Two-orbital bosons with pair exchange on the simple cubic lattice at filling 1

Each site of the infinite simple cubic lattice holds any number of bosons a and b, with n = n_a + n_b. A site has 6 neighbours.
H = −Σ_⟨ij⟩ K_ij + Σ u_i, with K_ij = a_i†a_j + b_i†b_j + h.c. and u = 3.6n(n − 1) − 0.6(a†² + b†²)(a² + b²).
Bound e, the lowest energy per site at mean density ⟨n⟩ = 1.

Bounds and percentage ranges are rounded outwards (lower ends down, upper ends up). Gaps and other percentages come from the printed numbers.

Anderson's bound writes H as a sum of overlapping cluster Hamiltonians h, each at least its lowest level. A chemical potential handles the density: replacing u by v = u + n shifts e by 1. Each h conserves N = Σ n, so small N can be diagonalized (levels at or near the minimum are rounded down, to certified floors). For the tail of large N, h is bounded by a sum of one-site floors, since ±K_ij ≤ n_i + n_j, and (a†² + b†²)(a² + b²) ≤ n² gives u ≥ −3.6n + 3n².
A bond has h = −K₁₂ + (1/6)(v₁ + v₂). On |b, b⟩, |a, b⟩, |a, a⟩, |b², 0⟩, |ab, 0⟩, |a², 0⟩ (symmetrized) it is [1/3, 0, 0, −2, 0, 0; 0, 1/3, 0, 0, −2, 0; 0, 0, 1/3, 0, 0, −2; −2, 0, 0, 4/3, 0, −0.2; 0, −2, 0, 0, 23/15, 0; 0, 0, −2, −0.2, 0, 4/3]. For N = 0…4 the lowest levels are 0, −0.833, −1.3063, −1.237, −0.774. For whole n the floor is 0.5n² − (43/30)n ≥ n − 43/15 on each end, so h ≥ N − 86/15, which is at least −0.7334 from N = 5 on. So e ≥ −1 + 3 × (−1.3063) ≥ −4.919.

Trial states bound e from above. The best Gutzwiller product of one-site states that was found has probabilities P(0), P(1), … ≈ 0.264, 0.504, 0.203, 0.028, 0.001, <0.001, … with a condensate amplitude of 0.96. From its unrounded amplitudes, on-site energy 1.728 and hopping −5.517 give e ≤ −3.789. Products of clusters of 2 sites, holding 1/6 of the bonds, give −3.797.

In the table, a cluster's bonds first have equal weights within a class, each with its share of its ends. Then each u, n and bond gets its own weight. The chemical potential is optimized for every entry. Sectors up to the listed N are certified one by one, on symmetric states, which hold the lowest level by Perron–Frobenius. Gaps from the reweighted bounds to −3.797 are relative to T = 5.52, the size of the hopping energy in the cluster product.
clusters | sites | N ≤ | states in the largest sector | e ≥ (equal) | e ≥ (reweighted) | gap | seconds
bonds | 2 | 18 | 670 | −4.919 | −4.919 | 20% | 0.4
pairs of adjacent bonds | 3 | 8 | 671 | −4.465 | −4.453 | 12% | 0.4
4-rings | 4 | 10 | 2718 | −4.329 | −4.329 | 9.6% | 0.4

At the optimum the 4-site cluster has N = 4, and P(n) ≈ 0.234, 0.548, 0.202, 0.016, <0.001, …, against 0.263, 0.505, 0.203, 0.027, 0.002, <0.001, … in the cluster product. Thus −4.329 ≤ e ≤ −3.797, and the Gutzwiller bound is too high by 0.14% to 9.8% of T.

With the hopping scaled by s, using reweighted 4-rings:
s | e ≥ | Gutzwiller e ≤
1/4 | −0.452 | −0.153
1/2 | −1.586 | −1.170
3/4 | −2.924 | −2.436
5/4 | −5.764 | −5.186
3/2 | −7.217 | −6.609
2 | −10.153 | −9.500
As e is concave in s, the true hopping energy at s = 1 is at least (−10.153 + 3.797)/1 = −6.356 and at most (−3.797 + 0.452)/0.75 = −4.46.